Glauber dynamics of the Ising ferromagnet in a field on the cubic lattice with a site on every edge

Every site of the cubic lattice with a site on every edge (each corner site has 6 neighbours; each edge site has 2 neighbours) has a spin + or −. A configuration's weight has a factor 3/2 per bond with equal spins and 3 per +. At rate 1 each site is redrawn given the rest. Bound the generator's least nonzero decay rate Δ, for all large periodic systems whose sides are multiples of 6 cells.

All bounds and ranges are rounded outwards (lower limits down, upper ones up). The percentage width comes from the printed bounds.

Dobrushin's bound. A one-site difference between two coupled copies heals at rate 1. It spreads to a neighbour no faster than its influence, the total variation by which it changes that neighbour's law. So Δ ≥ 1 − Σ influence. Throughout, outside neighbours are treated as independent, even if shared or adjacent, which only adds cases. A site's law, as one neighbour (the partner) changes, with one row for each value of its odds:
other neighbours | odds +:− without the partner | P(+) if the partner is +, − | influence (decimals rounded up)
corner site:
+++++ | 729:32 | 2187/2251, 243/259 | 0.0334
++++− | 81:8 | 243/259, 27/31 | 540/8029
+++−− | 9:2 | 27/31, 3/4 | 15/124
++−−− | 2:1 | 3/4, 4/7 | 5/28
+−−−− | 8:9 | 4/7, 16/43 | 60/301
−−−−− | 32:81 | 16/43, 64/307 | 0.1637
edge site:
+ | 9:2 | 27/31, 3/4 | 15/124
− | 2:1 | 3/4, 4/7 | 5/28
Here weighting corner and edge sites 5:3 multiplies each term by the neighbour's weight over the site's, and 1 − max((18/5)·5/28, (10/3)·60/301) gives Δ ≥ 101/301.

Pairs. Minus the generator is a sum H of projectors hₓ = 1 − (conditional average over site x), which commute unless adjacent, so H² ≥ H + Σ{h,h′} over bonds. Also {h,h′} ≥ −c(th + h′/t) for any t > 0, with c the two sites' maximal correlation given the rest. The largest distinct values:
their odds without each other | joint weights | c²
9:2, 2:1 | [[27,9], [4,3]] | 45²/(36·7·31·12) = 75/3472
2:1, 2:1 | [[12,4], [4,3]] | 20²/(16·7·16·7) = 25/784
8:9, 9:2 | [[108,16], [81,27]] | 1620²/(124·108·189·43) = 0.0241
8:9, 2:1 | [[48,16], [36,27]] | 720²/(64·63·84·43) = 75/2107
32:81, 9:2 | [[432,64], [729,243]] | 58320²/(496·972·1161·307) = 0.0198
32:81, 2:1 | [[192,64], [324,243]] | 25920²/(256·567·516·307) = 0.0292
So c ≤ 0.1887. Then weighting corner and edge sites 7:4 multiplies each term by the neighbour's weight over the site's, and 1 − max((24/7)·0.1887, (7/2)·0.1887) gives Δ ≥ 0.339.

The coefficient of h may depend on the other sites, which h leaves alone. An exact check shows {h,h′} + ah + a′h′ ≥ 0 with these a, listed by the site's odds without its partner, for partner +, −:
corner site: 729:32 → 0.08, −0.05; 81:8 → 0.1, −0.04; 9:2 → 0.14, −0.02; 2:1 → 0.18, 0.01; 8:9 → 0.22, 0.05; 32:81 → 0.2, 0.08
edge site: 9:2 → 0.22, 0.09; 2:1 → 0.36, 0.22
Over its bonds, a site's a add up, for example, to −0.05 + 5·0.1 = 0.45 amid +++++− (corner); −2·0.04 + 4·0.14 = 0.48 amid ++++−− (corner); −3·0.02 + 3·0.18 = 0.48 amid +++−−− (corner); 4·0.01 + 2·0.22 = 0.48 amid ++−−−− (corner); 2·0.22 = 0.44 amid ++ (edge); 0.09 + 0.36 = 0.45 amid +− (edge); 2·0.22 = 0.44 amid −− (edge). The largest possible sum is 0.48, so Δ ≥ 0.52.

Clusters. A semidefinite program shares the products in H² among the bonds and the connected sets of k sites, so that each set's Σb{h,h′} + Σah is ≥ 0 for every boundary. Then Δ ≥ 1 − Σa, summed over the sets that contain a site.
k | shapes | boundary cases | Δ ≥ (each a constant) | Δ ≥ (each a depends on the neighbours) | unknowns in the latter | seconds
2 | 1 | 12 | 0.346 | 0.562 | 16 | 0.02
3 | 2 | 48 | 0.402 | 0.612 | 54 | 0.1
4 | 2 | 88 | 0.412 | 0.627 | 84 | 0.6
5 | 4 | 259 | 0.419 | 0.643 | 158 | 10
Without the positive products of non-neighbours, k = 5 gives 0.579.

Upper bound. Δ ≤ ⟨H²⟩/⟨H⟩ for any test function. Take Σεₓuₓ, with u = 1, −1 on +, − and ε of one sign, of size 2:1 on corner and edge sites. With dₓ = hₓuₓ, the ratio is 1 + 2Σ_bonds Re(ε*ε′)⟨dd′⟩/Σ_sites |ε|²⟨d²⟩. Each average lies between its extremes over all boundary conditions of a surrounding patch:
patch | ⟨d²⟩ corner | ⟨d²⟩ edge | ⟨dd′⟩ | Δ ≤
8 sites (0.01 s) | 0.237 to 0.392 | 0.479 to 0.682 | −0.0628 to −0.0292 | 0.807
10 sites (0.01 s) | 0.239 to 0.372 | 0.482 to 0.604 | −0.0558 to −0.0294 | 0.787
14 sites (0.04 s) | 0.241 to 0.339 | 0.489 to 0.519 | −0.0468 to −0.0299 | 0.754
20 sites (0.4 s) | 0.242 to 0.32 | 0.49 to 0.512 | −0.0418 to −0.0303 | 0.742
Per cell, the last is 1 + (−24·0.0303)/(4·0.32 + 3·0.512). So 0.643 ≤ Δ ≤ 0.742, a width of 13% of the upper bound.